Magnetization steps of spins 1/2 on a Möbius ladder with 8 rungs

All 16 sites have spin s = 1/2. H = Σ J Sᵢ·Sⱼ over 24 bonds:
J = 2 on 1–9, 2–10, 3–11, 4–12, 5–13, 6–14, 7–15, 8–16
J = 1 on 1–2, 1–16, 2–3, 3–4, 4–5, 5–6, 6–7, 7–8, 8–9, 9–10, 10–11, 11–12, 12–13, 13–14, 14–15, 15–16
Bound the lowest energy E(S) of each total spin. With M the total Sᶻ, which M are provably the ground state's in H − hM?

Bounds on E(S) are rounded outwards (lower ones down, upper ones up), and the largest ε is rounded up. Gaps, steps and percentages come from the printed numbers.

The polarized state has E(8) = 16×0.25 + 8×0.5 = 8. A magnon Σ uᵢS⁻ᵢ lowers this by ε if εuᵢ = Σⱼ J sⱼ(uᵢ − uⱼ). Here Σⱼ J sⱼ is 2 on every site, which leads to ε(ε − 1)²(ε − 2)(ε² − 2ε + 1/2)²(ε⁴ − 12ε³ + 53ε² − 102ε + 577/8)² = 0. The largest ε is the top root of ε⁴ − 12ε³ + 53ε² − 102ε + 577/8, just under 3.9239 (2-fold). Magnons are bosons whose hard cores and SᶻSᶻ repulsion (J > 0) only raise the energy, so E(8 − k) ≥ 8 − 3.9239k, and ε is the saturation field.

For S = 4, split H − 2M into solvable pieces and their symmetry images, whose minima add up to a lower bound. S(A) sums the spins on the sites A, and a ⊗ b → c gives the sizes of two spins and of their sum. M′ is a piece's own M:
  S(1,8)·S(9,16) − M′ is least at 1 ⊗ 1 → 0: −2 − 1×0 = −2 [8 images]
Bonds in several pieces get their full J: 2×1 = 2 on 1–9 (and bonds equivalent by symmetry). The pieces' fields total 2×1 = 2 on every site. The sum is −8×2 = −16, so at M = S, E(S) ≥ −16 + 2S.

A moment bound minimizes ⟨H⟩ requiring only ⟨O†O⟩ ≥ 0 for spin polynomials O of a given degree (at degree 3, scalars and vectors on connected sites), and that S² acts as S(S+1) in the moments used. From degree 2 it also uses two facts about a sector's lowest state: ⟨[H, Sᵢ·Sⱼ×Sₖ]⟩ = 0, and ⟨[O, [H, O]]⟩ ≥ 0 for O = Σ c Sᵢ·Sⱼ. At S = 4 the sizes are 8 (<0.1 s), 220 (0.4 s) and 592 (1 s) moments. Certified bounds on E(S), with the pieces retuned for each S:
S | multiplets | magnons ≥ | pieces ≥ | degree 1 ≥ | degree 2 ≥ | degree 3 ≥ | trial ≤
7 | 15 | 4.076 | 4.000 | −9.353 | 4.076 | 4.076 | 4.077
6 | 104 | 0.152 | 0.000 | −12.787 | 0.008 | 0.173 | 0.311
5 | 440 | −3.772 | −4.000 | −15.730 | −3.570 | −3.388 | −3.133
4 | 1260 | −7.696 | −8.000 | −18.182 | −6.714 | −6.461 | −6.128
3 | 2548 | −11.620 | −10.000 | −20.144 | −9.305 | −9.014 | −8.626
2 | 3640 | −15.544 | −12.000 | −21.616 | −11.353 | −11.049 | −10.658
1 | 3432 | −19.468 | −14.000 | −22.597 | −12.865 | −12.568 | −12.310
0 | 1430 | −23.392 | −16.000 | −23.087 | −13.759 | −13.748 | −13.747

Relative to the spectrum's width, about 8 + 13.747 = 21.747, the worst gaps to the trial energies are 44% for magnons (at S = 0), 10% for pieces (at S = 0), 62% for degree 1 (at S = 7), 3.2% for degree 2 (at S = 2) and 1.8% for degree 3 (at S = 2).

M = S is lowest wherever its trial energy − hS is below the lower bound − hS′ of every other spin S′. That proves these steps below saturation:
  M = 0 between h = 0 and −12.568 + 13.747 = 1.179
  M = 6 between h = 0.311 + 3.388 = 3.699 and 4.076 − 0.311 = 3.765
  M = 7 between h = 4.077 − 0.173 = 3.904 and 8 − 4.077 = 3.923
The widest of these, at M = 0, spans 30% of the saturation field. The table leaves M = 1, 2, 3, 4 and 5 undecided.